Local-energy lower bounds in the Pᵉ sector of charges −2, −1, +5 with masses 1, 4, 6

Particles 1, 2 and 3 have charges −2, −1, +5 and masses 1, 4, 6, and move in continuous space. With ħ = 1,
H = p₁²/2 + p₂²/8 + p₃²/12 − 10/r₁ − 5/r₂ + 2/r₁₂,
where r₁ and r₂ are measured from particle 3 and p₃ = −p₁ − p₂.
The Pᵉ sector has L = 1 and even parity. It has no s orbitals, so its continuum starts at E∞ = −75/7, the 2p energy of the pair (1, 3), whose reduced mass is 6/7. Bound the bottom E₁ of its spectrum from below without knowing any higher level, with gaps relative to the binding energy B = E∞ − E₁.

Bounds and the final range are rounded outwards (lower ends down, upper ends up). Gaps come from the printed numbers.

Barta's inequality. Every function of the sector with L_z = 1 is A times a function of r₁, r₂, r₁₂, with wⱼ = xⱼ + iyⱼ and A = w₁z₂ − z₁w₂. Take φ = N exp(−S) with N = A, which needn't be normalizable. Writing ψ = φf gives ⟨H⟩ = ∫ |φ|² Σᵢ|∇ᵢf|²/(2mᵢ) + ⟨Hφ/φ⟩, so E₁ is at least the infimum of the local energy Hφ/φ = V + Σᵢ(ΔᵢS − |∇ᵢS|² + 2∇ᵢS·∇ᵢN/N)/(2mᵢ), as the kinetic energy annihilates N. The poles of the potential V cancel if S's slope in each distance is exactly that pair's reduced mass times its attraction, divided by 1 plus the order of N's zero where that pair meets, here (6/7) × 10/2, 2.4 × 5/2 and −0.8 × 2/2. That gives S₀ = (30/7)r₁ + 6r₂ − 0.8r₁₂ and, with θᵢ the angle at particle i,
Hφ/φ = −1303/70 + (24/7) cos θ₁ + 1.2 cos θ₂ − (30/7) cos θ₃.
This is least on a straight line, since a stationary triangle would need all three cosines' coefficients to share a strict sign. With particle 1, 2 or 3 in the middle it is −1759/70, −1447/70 or −9.7, so E₁ ≥ −1759/70. Dropping the repulsion and p₃² gives −25, which is better. From above, 140 Hylleraas terms give E₁ ≤ −15.2036, which sets the scale B ≈ 4.489.

Cubic corrections. Take S = S₀ + P/(ℓ² + r₁² + r₂²) with ℓ = 0.9, where the cubic P leaves those slopes unchanged wherever two particles meet. Hφ/φ is concave in P, so the best P solves a convex problem. Its terms were dropped one at a time, always the one least missed on a sample of triangles. The table admits them in the reverse order, and gives the best bound so far:
term added | E₁ ≥ | gap/B
r₁₂² | −1759/70 | 2.2
r₂(r₁² − r₁₂²) | −22 | 1.5
r₁³ | −19.91 | 1.0
r₂³ | −19.44 | 0.94
r₁(r₂² − r₁₂²) | −19.09 | 0.87
r₁₂³ | −18.7 | 0.78
[r₁r₂(r₁ + r₂ − r₁₂) + r₁₂(r₁² + r₂²)/2] | −17.58 | 0.53
r₂² | −17.33 | 0.47
r₁² | −17.11 | 0.42
r₁₂(r₁² − r₂²) | −17.04 | 0.41
With all the terms, ℓ = 0.2 gives −17.59, ℓ = 0.4 gives −17.29, ℓ = 2 gives −17.39 and ℓ = 5 gives −19.95.

Certificates. Clearing denominators turns Hφ/φ − E into a polynomial of degree 11, and its Bernstein coefficients are checked to be nonnegative on boxes of size and shape that cover all triangles, however large. With P's coefficients rounded, which can cost a little,
P = 0.41r₁₂² − 0.97r₂(r₁² − r₁₂²) proves E₁ ≥ −22.06;
P = 0.99r₁₂² − 0.92r₁³ − 0.57r₂³ − 0.46r₂(r₁² − r₁₂²) proves E₁ ≥ −19.46;
P = 0.59r₁² + 1.39r₂² + 0.84r₁₂² − 1.78r₁³ − 2.63r₂³ − 0.799r₁₂³ − 1.21r₁(r₂² − r₁₂²) − 1.22r₂(r₁² − r₁₂²) + 1.08[r₁r₂(r₁ + r₂ − r₁₂) + r₁₂(r₁² + r₂²)/2] proves E₁ ≥ −17.15. On a few triangles, the local energy of S₀ compares as follows with that for the last P, whose three parts use the unrounded slopes:
r₁, r₂, r₁₂ | Hφ/φ for S₀ | S's three slopes | V | terms linear in S | quadratic term | Hφ/φ
0.3, 0.6, 0.3 | −25.1 | 4.09, 5.12, −0.0112 | −35.00 | 38.56 | −18.73 | −15.17
0.3, 0.6, 0.6 | −17.8 | 4.12, 5.17, 0.397 | −38.33 | 39.75 | −17.33 | −15.91
0.3, 1.5, 1.8 | −9.7 | 4.57, 3.43, 0.448 | −35.6 | 38.1 | −14.6 | −12.1
0.6, 0.3, 0.3 | −20.7 | 3.42, 6.02, −0.0126 | −26.67 | 29.52 | −17.76 | −14.91
0.6, 3, 3 | −17.5 | 4.59, 3.07, 0.468 | −17.7 | 19.0 | −15.2 | −13.9
0.9, 1.2, 1.5 | −15.6 | 3.53, 3.96, 0.780 | −13.9 | 11.8 | −13.2 | −15.3
1.2, 1.5, 0.3 | −25.1 | 3.70, 4.10, −0.288 | −5.0 | 7.4 | −14.8 | −12.4
1.5, 0.6, 1.2 | −18.6 | 2.31, 5.77, 0.695 | −13.3 | 12.6 | −13.0 | −13.7

What holds the cubic bound down at ℓ = 0.9. The dual optimum (uncertified) is a distribution over the triangles where Hφ/φ is least. Each row merges nearby triangles and shows the heaviest:
weight | r₁, r₂, r₁₂
63% | 0.595, 0.551, 0.888
13% | 0.552, 0.056, 0.496 (flat)
11% | 0.271, 0.271, ≈ 0 (flat)
8% | infinitely large, as 1.00 : 1.00 : ≈ 0 (flat)
3% | infinitely large, as ≈ 0 : 1.00 : 1.00 (flat)
2% | ≈ 0, 0.532, 0.532 (flat)
< 1% | all others

Higher degrees. Take S = S₀ + P/(ℓ² + r₁² + r₂²)ⁿ, with P of degree 2n + 1 and ℓ from a coarse scan:
n | coefficients | ℓ | E₁ ≥ | gap/B | seconds
1 | 10 | 0.9 | −17.04 | 0.41 | 0.9
2 | 40 | 0.6 | −15.431 | 0.051 | 6
3 | 98 | 0.6 | −15.2284 | 0.0055 | 30
So −15.2284 ≤ E₁ ≤ −15.2036. The binding energy lies between 4.4893 and 4.5142.